The spin of six strongly repelling electrons on a seven-site cluster with 11 bonds

The seven sites have one orbital each, and the 11 bonds are 1–2–3–4–5–6, 1–3, 1–6, 2–5, 3–6, 3–7 and 5–7. The Hamiltonian is H = −t Σ hᵢⱼ + U Σ nᵢ↑nᵢ↓, where hᵢⱼ = Σσ (c†ᵢσ cⱼσ + h.c.) hops along a bond. Here t = −1, so energies are in units of |t|.

This finite Hubbard model holds six electrons, and E(S) is its lowest energy with total spin S. Which spin does the ground state have at large U, and from which U on can that be proved?

Each U that suffices for the proof is rounded up, as are bounds marked ≤, and any U up to which a trial state wins is rounded down. Ratios and percentages come from the printed numbers.

The one-electron levels are −2.8492, −1.3925, 0 (three times), 0.9070 and 3.3347. The fully polarized state fills the lowest six, for an energy of −3.3347 at any U. There is one hole, and the product of the matrix elements −t is positive around every loop, so Nagaoka's theorem puts that state among the lowest at U = ∞. Let T be the hopping, P project on states with no doubly occupied site, and Q = 1 − P. At U = ∞ only PTP is left.

S | multiplets in P | in Q | lowest of T | lowest of PTP
0 | 35 | 455 | −8.4834 | −2.9208
1 | 63 | 525 | −8.4834 | −3.1016
2 | 35 | 105 | −7.0909 | −3.2189
3 | 7 | 0 | −3.3347 | −3.3347

The septet wins at U = ∞, and since that state feels no repulsion, its energy E* ≈ −3.3347 is an upper bound at every U. For another spin, let γ be the height of PTP above E*, and κ the depth of T below E*, so that Q(H − E*)Q ≥ U − κ. With B = QTP, the Schur complement shows that this spin lies above E* once U > κ + ‖B(PTP − E*)⁻¹B†‖, and more crudely once U > κ + ‖B‖²/γ. For S = 2 the crude value is about 3.7562 + 16.34/0.1158. Keeping all of QHQ gives the exact U at which the spin passes E*. Each value is rounded up and verified (0.6 s in all), and covers every larger U.

S | κ | γ | ‖B‖² | U that suffices: crude | with the resolvent | with all of QHQ
0 | 5.1487 | 0.4139 | 24.85 | 65.2 | 33.5 | 27.4
1 | 5.1487 | 0.2331 | 22.74 | 103 | 40.8 | 34.6
2 | 3.7562 | 0.1158 | 16.34 | 145 | 42.7 | 38

So the ground state is a septet for every U ≥ 38. The crude test asks for 3.8 times that, and the resolvent for 1.12 times. Trial states show where full polarization fails. Moving the top electron to the lowest orbital with its spin reversed gains 3.7562, and costs U times the double occupancy Σ⟨nᵢ↑⟩⟨nᵢ↓⟩ = 0.5429×0.0099 + 2×0.8142×0.1416 + 0.7289×0.2198 + 2×0.7508×0.1166 + 0.5982×0.2539 ≈ 0.723. A Gutzwiller factor g on the doubly occupied amplitudes trades one for the other.

g | ⟨T⟩ − E* ≤ | double occupancy ≤ | beats E* for U <
1 | −3.7561 | 0.72315 | 5.19
0.7 | −3.5671 | 0.56139 | 6.35
0.5 | −3.0318 | 0.39504 | 7.67
0.3 | −1.8561 | 0.19034 | 9.75
0.2 | −0.9810 | 0.09460 | 10.36
0.1 | 0.0243 | 0.02546 | never

The best state with one reversed spin beats E* up to U = 37.9. The threshold for full polarization therefore lies between 37.9 and 38. The table's best Gutzwiller state gets to 27% of the latter. Uncertified values of E(S) − E*, for the spins that depend on U, are:

U | S = 0 | S = 1 | S = 2
1 | −4.160 | −4.166 | −3.073
2 | −3.349 | −3.372 | −2.480
5 | −1.786 | −1.853 | −1.291
10 | −0.753 | −0.774 | −0.516
20 | −0.158 | −0.170 | −0.122
50 | 0.192 | 0.072 | 0.029
100 | 0.304 | 0.153 | 0.073

Other electron numbers N < 7 go the same way.

N | E* | other S | κ | γ | ‖B‖² | U with the resolvent | with all of QHQ
2 | −4.6302 (S = 0) | 1 | −0.3885 | 0.3885 | 0.00 | 0 | 0
3 | −5.5354 (S = 1/2) | 3/2 | −1.2937 | 1.2937 | 0.00 | 0 | 0
4 | −5.2735 (S = 0) | 1 | 1.8174 | 0.1431 | 16.93 | 47.9 | 43
4 | the same | 2 | −1.0318 | 1.0318 | 0.00 | 0 | 0
5 | −4.5933 (S = 1/2) | 3/2 | 2.4976 | 0.1186 | 17.33 | 55.8 | 51.4
5 | the same | 5/2 | −0.3516 | 0.3516 | 0.00 | 0 | 0